Grand potential of free fermions on the bilayer kagome lattice at T = 1/4

The infinite bilayer kagome lattice has sites A to F in each cell (r₁,r₂). The bonds are A–B, A–C, A–C(−1,0), A–E, A–E(0,−1), B–D, B–D(−1,0), B–F, B–F(0,−1), C–D, C–E, C–E(1,−1), D–F, D–F(1,−1), E–F and their translates, where a bare letter means cell 0. Spinless fermions hop with the one-particle matrix h, whose elements are −1 on every bond, with site energies 2 on A and 0 on B, C, D, E, F measured from the chemical potential. With Boltzmann's constant 1, bound W = 1/6 − T ln 2 − Ω, where Ω is the grand potential per site.

Bounds are rounded outwards (lower ones down, upper ones up), and the gaps between them come from the printed numbers.

Over h's eigenvalues ε, Ω = ⟨ε⟩/2 − T⟨ln 2cosh(ε/2T)⟩. So W is the mean of g(x) = (1/4) ln cosh(2√x) over the spectrum of x = h². As a sum of T ln(1 + x/ν²) over Matsubara frequencies ν, g has derivatives of alternating sign. The absolute entries of h map the site weights (3, 2, 2, 2, 2, 2) to (16, 11, 12, 10, 12, 10), at most 6 times as much, so x ≤ 36.

Summing the squares in a row of hᵏ gives the diagonal of h²ᵏ.
At A, h²: 2² + 5×1² = 9; h⁴: 9² + 5×2² + 12×1² = 113; h⁶: 24² + 17² + 4×12² + 8×3² + 6×2² + 16×1² = 1553.
At B, h²: 5×1² = 5; h⁴: 5² + 5×2² + 12×1² = 57; h⁶: 17² + 4×10² + 8×3² + 11×2² + 16×1² = 821.
At C and E, h²: 5×1² = 5; h⁴: 5² + 4×2² + 12×1² = 53; h⁶: 13² + 2×12² + 2×8² + 10×3² + 4×2² + 14×1² = 705.
At D and F, h²: 5×1² = 5; h⁴: 5² + 4×2² + 12×1² = 53; h⁶: 13² + 4×10² + 4² + 10×3² + 10×2² + 14×1² = 729.

For k = 0, 1, …, the moments mₖ = ⟨xᵏ⟩ begin 1, 17/3, 191/3, 2621/3, 39583/3, 212719, 10839683/3, 192418817/3. The means of (36 − x)xᵏ begin 91/3, 421/3, 4255/3, 54773/3, 262277, 12133969/3.

A Gauss, Radau or Lobatto rule replaces the spectrum by a few weighted nodes with the same moments up to order K, fixing none, one or both ends of x's range as nodes. The others are the roots of a polynomial that is orthogonal under the weight which vanishes at those ends. The rule integrates a Hermite interpolant of g, whose remainder has one sign, so rules with a node at 0 give lower bounds and the others upper bounds.
K = 1: Lobatto gives (91/108) g(0) + (17/108) g(36), so W ≥ 0.444.
   Gauss gives g(17/3), so W ≤ 1.017.
K = 2: Radau gives (284/573) g(0) + (289/573) g(191/17), so W ≥ 0.757.
   Radau gives 0.96684 g(421/91) + (284/8565) g(36) ≈ 0.87229 + 0.09373, so W ≤ 0.967.
K = 3: Lobatto gives 0.4569 g(0) + 0.5362 g(4255/421) + 0.006860 g(36) ≈ 0 + 0.759 + 0.019, so W ≥ 0.778.
   Gauss, from the roots of 71x² − 1154x + 2019, gives 0.7006 g(1.994) + 0.2994 g(14.26) ≈ 0.3739 + 0.5134, so W ≤ 0.888.
K = 4: Radau, from the roots of 2019x² − 43075x + 172678, gives 0.3308 g(0) + 0.4730 g(5.351) + 0.1962 g(15.98) ≈ 0 + 0.465 + 0.358, so W ≥ 0.823.
   Radau, from the roots of 52491x² − 798247x + 1238602, gives 0.6683 g(1.754) + 0.33031 g(13.453) + 0.001410 g(36) ≈ 0.328 + 0.549 + 0.004, so W ≤ 0.881.
K = 5: Lobatto, from the roots of 619301x² − 12274592x + 43485547, gives 0.3034 g(0) + 0.4660 g(4.619) + 0.2302 g(15.20) + 0.0004122 g(36) ≈ 0 + 0.420 + 0.409 + 0.001, so W ≥ 0.830.
   Gauss, from the roots of 42847x³ − 1230541x² + 8807298x − 8997574, gives 0.5706 g(1.221) + 0.3278 g(9.618) + 0.10163 g(17.880) ≈ 0.2181 + 0.4515 + 0.1973, so W ≤ 0.867.

Gaps are relative to the last row's midpoint, W ≈ 0.855, and some odd K are skipped.
K | W ≥ | W ≤ | gap/W
6 | 0.843 | 0.865 | 2.6%
7 | 0.845 | 0.860 | 1.8%
8 | 0.8509 | 0.8590 | 0.95%
10 | 0.8529 | 0.8566 | 0.43%
12 | 0.8538 | 0.8555 | 0.20%
14 | 0.85426 | 0.85496 | 0.082%
16 | 0.85443 | 0.85476 | 0.039%
18 | 0.85451 | 0.85467 | 0.019%
20 | 0.854547 | 0.854617 | 0.0082%
These rules and 20 exact moments took 0.4 s. The high-temperature series begins 17/6 − 191/9 + 41936/135 − 5383288/945 ≈ −5404, with growing terms. Over a range of T, K = 8 gives:
T | W ≥ | W ≤
1 | 0.524253 | 0.524261
1/2 | 0.71844 | 0.71927
1/4 | 0.8509 | 0.8590
1/8 | 0.923 | 0.943
1/16 | 0.959 | 0.986

Now reverse the hopping's sign on the D–F(1,−1) bonds.
At A, h²: 2² + 5×1² = 9; h⁴: 9² + 5×2² + 12×1² = 113; h⁶: 24² + 17² + 4×12² + 2×5² + 6×3² + 6×2² + 16×1² = 1585.
At B, h²: 5×1² = 5; h⁴: 5² + 5×2² + 12×1² = 57; h⁶: 17² + 4×10² + 6×3² + 2² + 18×1² = 765.
At C and E, h²: 5×1² = 5; h⁴: 5² + 3×2² + 12×1² = 49; h⁶: 2×12² + 11² + 8² + 6² + 7×3² + 4×2² + 17×1² = 605.
At D and F, h²: 5×1² = 5; h⁴: 5² + 3×2² + 12×1² = 49; h⁶: 11² + 3×10² + 8² + 5² + 7×3² + 16×1² = 589.
The moments become 1, 17/3, 61, 2369/3, 33295/3, 488777/3, …, first differing at m₂. With the same K for both models, it takes K = 11 to prove that this lowers Ω, by W ≥ 0.8559 against the old bound, W ≤ 0.8556.